Weighted clusters for the mixed-field Ising antiferromagnet on a bond-depleted simple cubic lattice, J = (1, 0.2, 0.6, 0.4), g = 2.5, h = 0.6

Spins 1/2 with Pauli matrices X, Y, Z sit on an infinite simple cubic lattice with 2/9 of its bonds removed. Its 3D cell has six sites (A1 to A4, B1, B2), and A2(−1,0,0) is A2 shifted by (−1,0,0) cells. Each cell's 14 bonds form four symmetry classes:
class 1, J₁ = 1: A1–A2, A1–A2(−1,0,0), A3–A4, A3–A4(1,0,0) (making chains)
class 2, J₂ = 0.2: A1–B1(0,0,1), A2–B1, A3–B2(0,0,−1), A4–B2 (making three-site paths)
class 3, J₃ = 0.6: A1–A3(0,1,1), A2–A4 (making dimers)
class 4, J₄ = 0.4: A1–B2, A2–B2(1,1,0), A3–B1, A4–B1(−1,−1,0) (making three-site paths)
H = Σ J ZᵢZⱼ − h Σ Xᵢ − g Σ Zᵢ counts each bond once, with g = 2.5 and h = 0.6. Bound the ground-state energy per site, e.

Bounds are rounded outwards (lower ones down, upper ones up). Gaps and percentages come from the printed numbers.

Let z₁, z₂, z₃, z₄ be the means of ⟨ZZ⟩ over each class, x(A), x(B) those of ⟨X⟩ over each letter's sites and m(A), m(B) those of ⟨Z⟩ over each letter's sites. Then e = (2/3)z₁ + (2/15)z₂ + 0.2 z₃ + (4/15)z₄ − 0.4 x(A) − 0.2 x(B) − (5/3)m(A) − (5/6)m(B). A site's X term anticommutes with its half of its bonds plus its Z term, of norm 4.1 at an A site and 3.1 at a B site. Their squares add, so e ≥ −(2/3)√(0.6² + 4.1²) − (1/3)√(0.6² + 3.1²) ≥ −3.8150.

Any state bounds e from above. These repeat a unit along the given cell vectors, perhaps with commuting or disjoint gates on top, so that interval arithmetic can evaluate them on the infinite lattice.
optimized unit | repeated by | e ≤
twelve unentangled spins | (1,1,1) (1,0,0) (0,1,−1) | −1.8199
six spins with 14 commuting gates exp(−iθSᶻSᶻ), one a bond, in local axes | (1,0,0) (0,1,0) (0,0,1) | −1.8163
one 16-site and two 1-site clusters | (3,1,0) (1,0,1) (0,1,0) | −1.8159
one 16-site and two 1-site clusters joined by four 4-site gates | (1,1,0) (1,0,1) (1,−1,−1) | −1.8164

For Anderson's cluster bound, spread one cell's total couplings, 4 for z₁, 0.8 for z₂, 1.2 for z₃, 1.6 for z₄, −2.4 for x(A), −1.2 for x(B), −10 for m(A) and −5 for m(B), over the matching terms in a cluster, to make an operator W. Averaged over its symmetry copies, ⟨W⟩ = 6e in the ground state, so e ≥ λ/6 for its lowest eigenvalue λ. The weights can be tuned, and other terms added with weights that cancel over equivalent places, since neither changes that average. These are four of 34 clusters tried with tuned weights, each the best trade-off of bound and simplicity in its size range, except IV, picked as a weaker contrast:
I, A1 with four of its five neighbours and one further site: A1, A2(−1,0,0), A2, A3(0,1,1), B2, A4
II, a class-3 bond with six of its eight neighbours: A1, A3(0,1,1), A2(−1,0,0), A4(1,1,1), B1(0,0,1), B2(0,1,0), A2, A4(0,1,1)
III, a class-2 bond with its seven neighbours and two further sites: A1, B1(0,0,1), A3(0,0,1), B2, A3(0,1,1), A4(1,1,1), A2, A2(0,0,1), A2(−1,0,0), A4, A1(1,0,0)
IV, B1 with its four neighbours and six further sites: B1, A2, A1(0,0,−1), A3, A4(1,1,0), A4, A3(0,1,0), B2(0,0,−1), B2(1,1,0), A1(1,0,0), A2(0,0,−1)

The table has certified lower bounds on e, with the number of free weights in brackets. The gap is from a row's best bound to the best trial state's energy, relative to that energy's magnitude, 1.8199.
cluster | sites | bonds by class | equal weights | tuned weights | added pair terms | added three-site terms | gap | seconds
I | 6 | 2+1+2+1 | −2.7037 | −1.8304 (10) | −1.8290 (25) | −1.8287 (39) | 0.48% | 0.3
II | 8 | 4+2+1+2 | −2.0611 | −1.8271 (5) | −1.8268 (10) | none free | 0.38% | 0.3
III | 11 | 4+4+2+3 | −2.2327 | −1.8245 (27) | −1.8233 (129)* | not run | 0.19% | 52
IV | 11 | 4+4+2+4 | −2.1833 | −1.8398 (11) | −1.8392 (43) | not run | 1.1% | 5
A * marks a search that stopped early. On III, tuned weights close 99% of the gap from −2.2327 and added pair terms 0.29%. The 8 sites of II beat the 11 of IV by 0.0124.

Number the sites of I from 1 to 6. Each row's terms share its weight evenly.
for | terms | equal weight | mean in a ground state of that W | tuned weight
z₁ | 1–2 | 2 | −0.986 | 1.796
z₁ | 1–3 | 2 | −0.984 | 2.204
z₂ | 5–6 | 0.8 | 0.772 | 0.8
z₃ | 1–4 | 0.6 | −0.977 | 0.895
z₃ | 3–6 | 0.6 | 0.781 | 0.305
z₄ | 1–5 | 1.6 | −0.973 | 1.6
x(A) | 1 | −0.48 | 0.117 | −1.278
x(A) | 2 | −0.48 | 0.120 | −0.36
x(A) | 3 | −0.48 | 0.137 | −0.572
x(A) | 4 | −0.48 | 0.182 | −0.19
x(A) | 6 | −0.48 | 0.613 | 0
x(B) | 5 | −1.2 | 0.199 | −1.2
m(A) | 1 | −2 | −0.993 | −5.188
m(A) | 2 | −2 | 0.993 | −1.34
m(A) | 3 | −2 | 0.991 | −1.858
m(A) | 4 | −2 | 0.983 | −0.618
m(A) | 6 | −2 | 0.790 | −0.996
m(B) | 5 | −5 | 0.980 | −5
Equal weights let m(A) be −0.993 on site 1 but 0.993 on the equivalent site 2. Tuning gives these two terms the weights −5.2 and −1.3, and both means become 0.162 in a mixture of the tuned W's lowest states. With these rounded weights, interval Cholesky factorization proves W ≥ −10.9825, so e ≥ −1.8305. The table's −1.8304 comes from a separate certificate, with the weights tuned to seven decimals.

That optimum still tells apart operators that the lattice makes equivalent. Added terms equalize the set below, the best of up to four tried, using one of the 15 further free weights.
added terms | mean beforehand | weight
Y₁Y₆ | −0.044 | 0.11
Y₂Y₄ | −0.108 | −0.11
The 18 earlier weights are now 1.56, 2.44, 0.8, 0.65, 0.55, 1.6, −1.22, −0.26, −0.72, −0.09, −0.11, −1.2, −5.01, −1.16, −2.21, −0.43, −1.19, −5. With this rounding, W ≥ −10.9789, so e ≥ −1.8299, a gain of 0.0006. The table's −1.8290 comes from a separate certificate, with all 25 free weights tuned to seven decimals.

The best lower bound is the table's entry for III with added pair terms, whose certificate isn't printed. So −1.8233 ≤ e ≤ −1.8199. Diagonalizing 12 sites with periods (2,0,0) (1,0,1) (0,1,0) gives an uncertified −1.8180, which the upper bound rules out for the infinite lattice.
uncertified mean | optimum of cluster III | best trial state | difference × coefficient in e
z₁ | −0.6943 | −0.7314 | −0.0247
z₂ | 0.1040 | 0.0851 | −0.0025
z₃ | −0.6890 | −0.7314 | −0.0085
z₄ | 0.1030 | 0.0851 | −0.0048
x(A) | 0.4503 | 0.4127 | 0.0150
x(B) | 0.2944 | 0.2949 | −0.0001
m(A) | 0.1408 | 0.1241 | 0.0278
m(B) | 0.9480 | 0.9472 | 0.0007
The last column adds up to 0.0029, which differs from cluster III's gap of 0.0034 as its optimum's means are only approximate.

Retuning cluster III, without added terms, at other values of g gives these bounds, beside some of its uncertified means:
g | e ≥ | m(A) | m(B)
1 | −1.3963 | 0.01 | 0.34
1.5 | −1.4913 | 0.02 | 0.72
2 | −1.6406 | 0.05 | 0.89
3 | −2.0799 | 0.46 | 0.97
3.5 | −2.4440 | 0.72 | 0.97
4.5 | −3.3349 | 0.92 | 0.98
Used as a trial state at another g, the original ground state has energy e + (−(2/3)m(A) − (1/3)m(B))(g − 2.5), which can't be below that row's bound. Since e ≤ −1.8199, g = 3 gives (2/3)m(A) + (1/3)m(B) ≤ (−2.0799 + 1.8199)/(−0.5) ≤ 0.520 and g = 2 gives (2/3)m(A) + (1/3)m(B) ≥ (−1.6406 + 1.8199)/0.5 ≥ 0.358.